Casimir bounds for a Heisenberg magnet on a hexagon

Site i has spin sᵢ and spin vector Sᵢ (ħ = 1). Enclose the lowest eigenvalue E₀ of
  (a) H = S₁·S₂ + 3S₁·S₆ + 3S₂·S₃ + 3S₃·S₄ + S₄·S₅ + 3S₅·S₆, with all spins 1/2
  (b) H = 3S₁·S₂ + 3S₁·S₆ + 2S₂·S₃ + 3S₃·S₄ + 3S₄·S₅ + 2S₅·S₆, with all spins 3/2

Bounds are rounded outwards (lower ones down, upper ones up). Percentages come from the rounded numbers as printed.

(a) Giving each term its own lowest eigenvalue, E₀ ≥ −21/2. Larger blocks can do better, and the addition of angular momenta solves some of them.

If the spins of two groups of sites add up to p ≥ q, the scalar product of their spin vectors is at least −q(p + 1). Allowing stars (a site with some of its neighbours), write H as the sum of the left sides in
  S₂·(S₁ + S₃) ≥ −(1/2)·2 = −1
  2S₃·(S₂ + S₄) ≥ −2·(1/2)·2 = −2
  S₄·(S₃ + S₅) ≥ −1
  3S₆·(S₁ + S₅) ≥ −3·(1/2)·2 = −3
The shared terms add up: 1 + 2 = 3 for S₂·S₃; 2 + 1 = 3 for S₃·S₄. So E₀ ≥ −7.

For an upper bound, take 5a + 5b − 2c, where a = (1,2)(3,4)(5,6), b = (1,6)(2,3)(4,5), c = (1,5)(2,4)(3,6) are products of singlets (↑↓ − ↓↑)/√2. Between two of them, Sᵢ·Sⱼ is −3/4 or 3/4 times the overlap if their bonds link i to j in an odd or even number of steps, and otherwise 0. So
  ⟨a|H|a⟩ = (3/4)(−1 − 3 − 3) = −21/4
  ⟨a|b⟩ = 1/4, ⟨a|H|b⟩ = (3/16)(−1 − 3 − 3 − 3 − 1 − 3) = −21/8
  ⟨a|c⟩ = 1/4, ⟨a|H|c⟩ = (3/16)(−1 + 3 + 3 − 3 − 1 − 3) = −3/8
  ⟨b|H|b⟩ = (3/4)(−3 − 3 − 1) = −21/4
  ⟨b|c⟩ = 1/4, ⟨b|H|c⟩ = (3/16)(−1 − 3 − 3 + 3 − 1 + 3) = −3/8
  ⟨c|H|c⟩ = (3/4)(0) = 0
and ⟨H⟩ = [25·(−21/4) + 50·(−21/8) − 20·(−3/8) + 25·(−21/4) − 20·(−3/8)]/[25 + 50·(1/4) − 20·(1/4) + 25 − 20·(1/4) + 4] = −1515/226 ≤ −6.7035.

Hence −7 ≤ E₀ ≤ −6.7035, a gap of 4.4% of the trial energy's depth below the spectrum's mean (at 0). Numerically (uncertified) E₀ ≈ −6.7133, so the lower bound has 97% of the slack.

(b) Term by term, E₀ ≥ −60.

Allowing stars, write H as the sum of the left sides in
  S₁·(S₂ + S₆) ≥ −(3/2)·4 = −6
  2S₂·(S₁ + S₃) ≥ −2·(3/2)·4 = −12
  3S₄·(S₃ + S₅) ≥ −3·(3/2)·4 = −18
  2S₆·(S₁ + S₅) ≥ −12
Here 1 + 2 = 3 for S₁·S₂, S₁·S₆. So E₀ ≥ −48.

For an upper bound, take the state with
  S₂ + S₄ + S₆ (spin 9/2) and S₁ + S₃ + S₅ (spin 9/2) coupled to spin 0, with scalar product −99/4
In a group of sites at its largest spin p, Sᵢ acts as sᵢ/p times the group's spin, and an inner bond gives sᵢsⱼ. This gives ⟨H⟩ = 3·(−11/4) + 3·(−11/4) + 2·(−11/4) + 3·(−11/4) + 3·(−11/4) + 2·(−11/4) = −44.

Hence −48 ≤ E₀ ≤ −44, a gap of 9.1% of the trial energy's depth below the spectrum's mean (at 0). Numerically E₀ ≈ −46.4887, so the upper bound has 62% of the slack.